A one-dimensional mixture of one Bose gas and two Fermi gases with contact repulsion

Spinless particles fill an infinite line, with ħ = 1, total density 1 and pair potentials λc δ(x − x′). We bound the ground-state energy per particle, E, at λ = 0.05, 0.2, 0.5 and 10.

Species | Density | Mass | c with A | c with B | c with C
A (boson) | 0.3 | 1 | 4 | 2 | 4
B (fermion) | 0.6 | 1 | 2 | – | 4
C (fermion) | 0.1 | 1 | 4 | 4 | –

Bounds on E and e(γ) are rounded outwards (lower ones down, upper ones up). Gaps come from the printed numbers.

A Lieb–Liniger gas of density n, inverse mass μ and coupling g has the energy density μn³e(γ)/2, with γ = g/(μn). Here e rises from γ at weak coupling to π²/3, and is enclosed from its integral equation, at the unrounded γ. The lowest state of any symmetry is bosonic, so this is a lower bound for any set of species that share μ and g. Split H into such pieces, where the μ's of those that hold a species add to at most its 1/mass, and the g's of those that hold a pair to at most its λc. The pieces' energies add to a lower bound. Like fermions never meet, so their coupling counts as ∞.

λ | Piece | n | μ | g | γ | e(γ) ≥ | Energy
0.05 | ABC | 1 | 0.027 | 0.1 | 3.70 | 1.521 | 0.02053
0.05 | AC | 0.4 | 0.56 | 0.1 | 0.446 | 0.3326 | 0.00596
0.05 | BC | 0.7 | 0.0084 | 0.1 | 17.0 | 2.641 | 0.00380
0.05 | B | 0.6 | 0.9646 | ∞ | ∞ | 3.289 | 0.34264
0.05 | C | 0.1 | 0.4046 | ∞ | ∞ | 3.289 | 0.00067
So E ≥ 0.3736.
0.2 | ABC | 1 | 0.11 | 0.4 | 3.64 | 1.5063 | 0.0828
0.2 | AC | 0.4 | 0.86 | 0.399 | 1.16 | 0.71501 | 0.0197
0.2 | BC | 0.7 | 0.03 | 0.4 | 19.0 | 2.7002 | 0.0139
0.2 | A | 0.3 | 0.03 | 0.001 | 0.111 | 0.096191 | 0.00004
0.2 | B | 0.6 | 0.86 | ∞ | ∞ | 3.2898 | 0.3056
So E ≥ 0.422. Unused coupling: AC 0.001.
0.5 | ABC | 1 | 0.25 | 1 | 4.00 | 1.584 | 0.1980
0.5 | AC | 0.4 | 0.67 | 0.964 | 3.60 | 1.497 | 0.0321
0.5 | BC | 0.7 | 0.0785 | 1 | 18.2 | 2.677 | 0.0360
0.5 | A | 0.3 | 0.08 | 0.036 | 1.50 | 0.8622 | 0.0009
0.5 | B | 0.6 | 0.6715 | ∞ | ∞ | 3.289 | 0.2385
0.5 | C | 0.1 | 0.0015 | ∞ | ∞ | 3.289 | 2×10⁻⁶
So E ≥ 0.505. Unused coupling: AC 0.036.
10 | ABC | 1 | 1 | 20 | 20.0 | 2.724 | 1.3620
So E ≥ 1.362. Unused coupling: AA 20, AC 20, BC 20.

From above, a group of species shares one Lieb–Liniger wavefunction, with μ averaged over its particles and g over its pairs. Groups that overlap are independent, and add the mean field λc n n′ for each two of their species. Separate domains divide the line; n is then the density inside one, and its energy is weighted by its share.

λ | Group | Domain (share) | n | μ | g | γ | e(γ) ≤ | Energy
0.05 | A | 1 (1) | 0.3 | 1 | 0.2 | 0.667 | 0.4641 | 0.00627
0.05 | B | 1 (1) | 0.6 | 1 | ∞ | ∞ | 3.290 | 0.35532
0.05 | C | 1 (1) | 0.1 | 1 | ∞ | ∞ | 3.290 | 0.00165
Mean field adds 0.03600, so E ≤ 0.3993.
0.2 | A | 1 (1) | 0.3 | 1 | 0.8 | 2.67 | 1.261 | 0.0170
0.2 | B | 1 (1) | 0.6 | 1 | ∞ | ∞ | 3.290 | 0.3553
0.2 | C | 1 (1) | 0.1 | 1 | ∞ | ∞ | 3.290 | 0.0016
Mean field adds 0.1440, so E ≤ 0.518.
0.5 | A | 1 (1) | 0.3 | 1 | 2 | 6.67 | 2.004 | 0.0271
0.5 | B | 1 (1) | 0.6 | 1 | ∞ | ∞ | 3.290 | 0.3553
0.5 | C | 1 (1) | 0.1 | 1 | ∞ | ∞ | 3.290 | 0.0016
Mean field adds 0.3600, so E ≤ 0.744.
10 | A | 1 (0.29) | 30/29 | 1 | 40 | 38.7 | 2.976 | 0.4777
10 | BC | 2 (0.71) | 70/71 | 1 | ∞ | ∞ | 3.290 | 1.1193
So E ≤ 1.597.

Method | λ = 0.05 | λ = 0.2 | λ = 0.5 | λ = 10
E ≥, pieces of one species (0.02 s per λ) | 0.3632 | 0.373 | 0.383 | 0.400
E ≥, pieces of up to two species (0.06 s) | 0.3700 | 0.407 | 0.471 | 1.012
E ≥, pieces of up to three species (0.07 s) | 0.3736 | 0.422 | 0.505 | 1.362
E ≤, all independent | 0.3993 | 0.518 | 0.744 | 7.601
E ≤, one group | 1.6450 | 1.645 | 1.645 | 1.645
E ≤, all apart | 0.7686 | 0.960 | 1.145 | 1.597
E ≤, best grouping | 0.3993 | 0.518 | 0.744 | 1.597
best gap/upper bound | 6.4% | 19% | 32% | 15%